Building a superpotential for a Martin-type power law for bottomonium, one function at a time

In the continuum in three dimensions, H = −0.2∇² + V(r), in GeV and GeV⁻¹, for two quarks of mass 5, with V(r) = 7r^(1/10) − 8. Bound the lowest level E with ℓ = 0 and with ℓ = 1 by factorizing H. Errors are relative to the kinetic energy.

Bounds are rounded outwards (lower ones down, upper ones up). Errors come from the printed numbers, unless stated otherwise.

For ℓ = 0 and any φ(r), let A = d/dr − 1/r + φ. On reduced radial functions H = 0.2A†A + L, where L = V + 0.2(φ′ + 2φ/r − φ²), so E ≥ inf L (Barta), as A†A ≥ 0. If the solution of Au = 0 has a finite norm and energy, it gives the upper bound ⟨L⟩. Maximizing inf L is a convex problem. Of 28 candidate terms, each step adds the one that does best and can be rounded and proved in interval arithmetic, with near ties going to the shorter formula. A few of the others, picked by rank, are compared with it, using unrounded and uncertified optima. The tables give each step's bounds, L at a few radii, and the time to round and prove the lower bound. Errors are measured from the middle of the node count's interval.

1. Alone, r^(1/20) leaves an error of 37%. Using a constant instead would make it 1.1 times as large, and using 1/(5 + r) instead would make it 1.5 times as large. With φ = 1.3r^(1/20), L = 0.533/r^(19/20) − 8 + 6.662r^(1/10) ≥ −0.827, tightest at r ≈ 0.77. Here u = r exp(−26r^(21/20)/21).
2. Adding r/√(4 + r²) removes 86% of the error. That gain would be 99% as large with r e^(−0.5r), 57% with 1/(2 + r) and under 1% with 1/r. With φ = 0.65r^(1/20) + 1.56r/√(4 + r²), L = 0.2665/r^(19/20) − 8 + 6.9155r^(1/10) + 0.936/√(4 + r²) − 0.4056r^(21/20)/√(4 + r²) − 0.48672r²/(4 + r²) − 0.312r²/(4 + r²)^(3/2) ≥ −0.715, tightest at r ≈ 0.59 and 1.9. Here u = r exp(−13r^(21/20)/21 − 1.56√(4 + r²)).
3. Adding r e^(−2r) removes 93% of the error. That gain would be 89% as large with r/√(0.25 + r²), 19% with r e^(−4r²) and under 1% with 1/r. With φ = 0.14r^(1/20) + 2.2033r/√(4 + r²) + 1.374r e^(−2r), φ′ = 0.007/r^(19/20) + 8.8132/(4 + r²)^(3/2) + 1.374(1 − 2r)e^(−2r) and L ≥ −0.6983, tightest at r ≈ 0.21, 0.73 and 1.9.

A validated node count gives −0.69713029 < E < −0.69713028, with a kinetic energy near 0.348.
step | lower | error | upper | error | L(0.2) | L(0.54) | L(0.98) | L(1.6) | L(3) | time
1 | −0.827 | 37% | −0.677 | 5.8% | 0.131 | −0.779 | −0.808 | −0.676 | −0.377 | 9 ms
2 | −0.715 | 5.1% | −0.69615 | 0.28% | −0.461 | −0.713 | −0.706 | −0.713 | −0.681 | 30 ms
3 | −0.6983 | 0.34% | −0.6971253 | 0.0014% | −0.6981 | −0.6975 | −0.6976 | −0.6976 | −0.6800 | 70 ms

Refitting without one term multiplies the final unrounded error by 440 (r^(1/20)), 54 (r/√(4 + r²)) and 15 (r e^(−2r)). At step 3 the dual optimum (uncertified), the lowest-energy distribution that these terms can't rule out, puts probabilities 0.051, 0.661 and 0.288 at r ≈ 0.201, 0.755 and 1.92. Its ⟨r⟩ ≈ 1.06 and ⟨V⟩ ≈ −1.05 compare with the true 1.05 and −1.04.

For ℓ = 1, L = V + 0.2(φ′ + 4φ/r − φ²).

1. Alone, r^(1/20) leaves an error of 20%. Using a constant instead would make it 1.1 times as large, and using 1/(5 + r) instead would make it 1.7 times as large. With φ = 1.3r^(1/20), L = 1.053/r^(19/20) − 8 + 6.662r^(1/10) ≥ −0.347, tightest at r ≈ 1.5. Here u = r² exp(−26r^(21/20)/21).
2. Adding r e^(−0.2r) removes 95% of the error. That gain would be 96% as large with r/(25 + r²). With φ = 0.46r^(1/20) + 0.728r e^(−0.2r), L = 0.3726/r^(19/20) − 8 + 6.95768r^(1/10) + 0.728e^(−0.2r) − 0.02912r e^(−0.2r) − 0.133952r^(21/20) e^(−0.2r) − 0.1059968r²e^(−0.4r) ≥ −0.2784, tightest at r ≈ 1.0 and 2.3. Here u = r² exp(−46r^(21/20)/105 + 18.2e^(−0.2r) + 3.64r e^(−0.2r)).
3. Adding r e^(−0.04r²) removes 53% of the error. That gain would be 74% as large with r/(1 + r²). With φ = 0.346r^(1/20) + 1.3r e^(−0.2r) − 0.38r e^(−0.04r²), φ′ = 0.0173/r^(19/20) + 0.26(5 − r)e^(−0.2r) + 0.0152(2r² − 25)e^(−0.04r²) and L ≥ −0.2765, tightest at r ≈ 2.1.

A validated node count gives −0.2748332 < E < −0.2748331, with a kinetic energy near 0.368.
step | lower | error | upper | error | L(0.5) | L(1.1) | L(1.7) | L(2.4) | L(4) | time
1 | −0.347 | 20% | −0.262 | 3.5% | 0.250 | −0.312 | −0.339 | −0.270 | −0.065 | 8 ms
2 | −0.2784 | 0.97% | −0.27473 | 0.028% | −0.2231 | −0.2782 | −0.2768 | −0.2779 | −0.2336 | 30 ms
3 | −0.2765 | 0.45% | −0.274823 | 0.0028% | −0.2571 | −0.2753 | −0.2758 | −0.2759 | −0.2689 | 60 ms

At step 3 the dual optimum (uncertified), the lowest-energy distribution that these terms can't rule out, puts probabilities 0.266, 0.729 and 0.005 at r ≈ 0.857, 2.04 and 5.61. Its ⟨r⟩ ≈ 1.74 and ⟨V⟩ ≈ −0.645 compare with the true 1.76 and −0.643.

These factorizations alone put the excitation energy between 0.4206 and 0.4235.